Order of two Bloch levels at Γ in a tetragonal lattice with space group P4/mmm

A particle in the infinite continuum has H = −∇² + V, with

V = −0.3 C₁ + 0.2 C₂ + 0.2 C₃
C₁ = cos z
C₂ = cos x + cos y
C₃ = cos x cos 2z + cos y cos 2z

The coordinates are the phases bᵢ·r of the cell's reciprocal basis, so ∇² = ∂x² + ∂y² + 0.25∂z², with energies in units of ħ²b₁²/2m. Reciprocal vectors G = (h, j, l) have integer entries, and |G|² = h² + j² + 0.25l².

At Bloch vector k = (0, 0, 0), sector A is even under (x, y, z) → (x, −y, z), and odd under (−x, y, z) and (−x, y, −z). Sector B is even under (−x, y, z) and (x, y, −z), and odd under (−y, −x, z). Bound their lowest levels, E_A and E_B, and Δ = E_B − E_A.

Bounds are rounded outwards (lower ones down, upper ones up). Percentages, and bounds on Δ for this V, come from the printed numbers.

Term by term, V ≥ v = −(0.3×1 + 0.2×2 + 0.2×2) = −1.1.

Sector A has symmetrized waves of kinetic energy 1, 1.25, 2, …, of which eleven are needed.

function | kinetic energy t | mean square
f₁ = sin x | 1 | 1/2
f₂ = sin x cos z | 1.25 | 1/4
f₃ = sin x cos y | 2 | 1/4
f₄ = sin x cos 2z | 2 | 1/4
f₅ = sin x cos y cos z | 2.25 | 1/8
f₆ = sin x cos y cos 2z | 3 | 1/8
f₇ = sin 2x | 4 | 1/2
f₈ = sin 2x cos z | 4.25 | 1/4
f₉ = sin x cos y cos 3z | 4.25 | 1/8
f₁₀ = sin 2x cos 2z | 5 | 1/4
f₁₁ = sin 2x cos 3z | 6.25 | 1/4

C₁f₁ = f₂
C₂f₁ = f₃ + (1/2) f₇
C₃f₁ = f₆ + (1/2) f₁₀
Vf₁ = −0.3 f₂ + 0.2 f₃ + 0.2 f₆ + 0.1 f₇ + 0.1 f₁₀
C₁f₂ = (1/2) f₁ + (1/2) f₄
C₂f₂ = f₅ + (1/2) f₈
C₃f₂ = (1/2) f₅ + (1/4) f₈ + (1/2) f₉ + (1/4) f₁₁
Vf₂ = −0.15 f₁ − 0.15 f₄ + 0.3 f₅ + 0.15 f₈ + 0.1 f₉ + 0.05 f₁₁

So f₁ has energy θ = 1, and squared couplings (after normalization) w₂ = 0.3²/2 = 0.045, w₃ = 0.2²/2 = 0.02, w₆ = 0.2²/4 = 0.01, w₇ = 0.1² = 0.01 and w₁₀ = 0.1²/2 = 0.005. Orthogonal to f₁ and f₂, H ≥ t + v ≥ 2 − 1.1 = 0.9. So E = 0.719 is a lower bound if the Schur complement of H − E on f₁ and f₂ is nonnegative. Each other function lowers that by at most the product of its couplings over t + v − E, which leaves 1/2 × [[a, b], [b, c]], with
a = 0.281 − 0.02/0.181 − 0.01/1.181 − 0.01/2.181 − 0.005/3.181 ≥ 0.1558
c = 0.2655 − 0.01125/0.181 − 0.0225/0.431 − 0.01375/2.431 − 0.00125/4.431 ≥ 0.1452
b = −0.15
As a > 0 and ac ≥ b², E_A ≥ 0.719. From above, f₁ + u f₂ has energy (1 − 0.3 u + 0.625 u²)/(1 + 0.5 u²), and u = 0.81 gives E_A ≤ 0.879.

Sector B starts at t = 1, 1.25, 2, …, of which seven are needed.

function | t | mean square
g₁ = cos x − cos y | 1 | 1
g₂ = cos x cos z − cos y cos z | 1.25 | 1/2
g₃ = cos x cos 2z − cos y cos 2z | 2 | 1/2
g₄ = cos 2x − cos 2y | 4 | 1
g₅ = cos 2x cos z − cos 2y cos z | 4.25 | 1/2
g₆ = cos 2x cos 2z − cos 2y cos 2z | 5 | 1/2
g₇ = cos 2x cos 3z − cos 2y cos 3z | 6.25 | 1/2

C₁g₁ = g₂
C₂g₁ = (1/2) g₄
C₃g₁ = (1/2) g₆
Vg₁ = −0.3 g₂ + 0.1 g₄ + 0.1 g₆
C₁g₂ = (1/2) g₁ + (1/2) g₃
C₂g₂ = (1/2) g₅
C₃g₂ = (1/4) g₅ + (1/4) g₇
Vg₂ = −0.15 g₁ − 0.15 g₃ + 0.15 g₅ + 0.05 g₇

Here θ = 1, and w₂ = 0.3²/2 = 0.045, w₄ = 0.1² = 0.01 and w₆ = 0.1²/2 = 0.005. Keeping g₁ and g₂, with E = 0.795 below 2 − 1.1:
a = 0.205 − 0.01/2.105 − 0.005/3.105 ≥ 0.1986
c = 0.2275 − 0.01125/0.105 − 0.01125/2.355 − 0.00125/4.355 ≥ 0.1152
b = −0.15
As a > 0 and ac ≥ b², E_B ≥ 0.795. From above, g₁ + u g₂ has energy (1 − 0.3 u + 0.625 u²)/(1 + 0.5 u²), and u = 0.81 gives E_B ≤ 0.879.

So far −0.084 ≤ Δ ≤ 0.16, which leaves the order open. Now let P project on a sector's n functions of least kinetic energy, listed above or not. Ritz's upper bound ignores the rest. Schur's lower bound keeps the couplings to them, but lowers V to −1.1 among them. Aronszajn's lowers W = V + 1.1 ≥ 0 to WP(PWP)⁻¹PW, and also bounds the second level, which Temple's inequality needs.

sector | n | Ritz (upper) | Schur | Aronszajn | Temple | (upper − best lower)/splitting | time
A | 1 | 1.00 | 0.09 | 0.13 | no bound | 2555% | 4 ms
A | 4 | 0.860 | 0.782 | 0.797 | 0.678 | 185% | 4 ms
A | 10 | 0.8355 | 0.8329 | 0.8330 | 0.8184 | 7.3% | 4 ms
A | 23 | 0.833534 | 0.833514 | 0.833515 | 0.833256 | 0.056% | 5 ms
A | 53 | 0.83351699 | 0.83351695 | 0.83351695 | 0.83351623 | 0.00012% | 9 ms
B | 1 | 1.00 | 0.09 | 0.13 | no bound | 2555% | 5 ms
B | 3 | 0.8738 | 0.8653 | 0.8654 | 0.8316 | 25% | 4 ms
B | 9 | 0.86775 | 0.86752 | 0.86753 | 0.86571 | 0.65% | 4 ms
B | 21 | 0.86757041 | 0.86756986 | 0.86756987 | 0.86755943 | 0.0016% | 6 ms

Hence 0.03405288 ≤ Δ ≤ 0.03405346, and A is lower. Among all the levels at this k (uncertified), E_A is shared by bands 5 and 6 and E_B is band 7.

First-order perturbation theory gives Δ = 0, missing the splitting. Second order gives 1 − 0.045/0.25 − 0.02/1 − 0.01/2 − 0.01/3 − 0.005/4 ≈ 0.7904 for A, which is provably too low, by about 127% of |Δ|. For B it gives 1 − 0.045/0.25 − 0.01/3 − 0.005/4 ≈ 0.8154, which is provably too low, by about 153% of |Δ|.

With λV in place of V, the two unrounded second-order sums predict Δ ≈ 0.025 λ².

λ | predicted | certified Δ
−1 | 0.0250 | [0.0340, 0.0341]
0.25 | 0.00156 | [0.00164, 0.00165]
0.5 | 0.00625 | [0.00726, 0.00727]
1 | 0.0250 | [0.0340, 0.0341]
2 | 0.100 | [0.151, 0.152]
4 | 0.400 | [0.557, 0.558]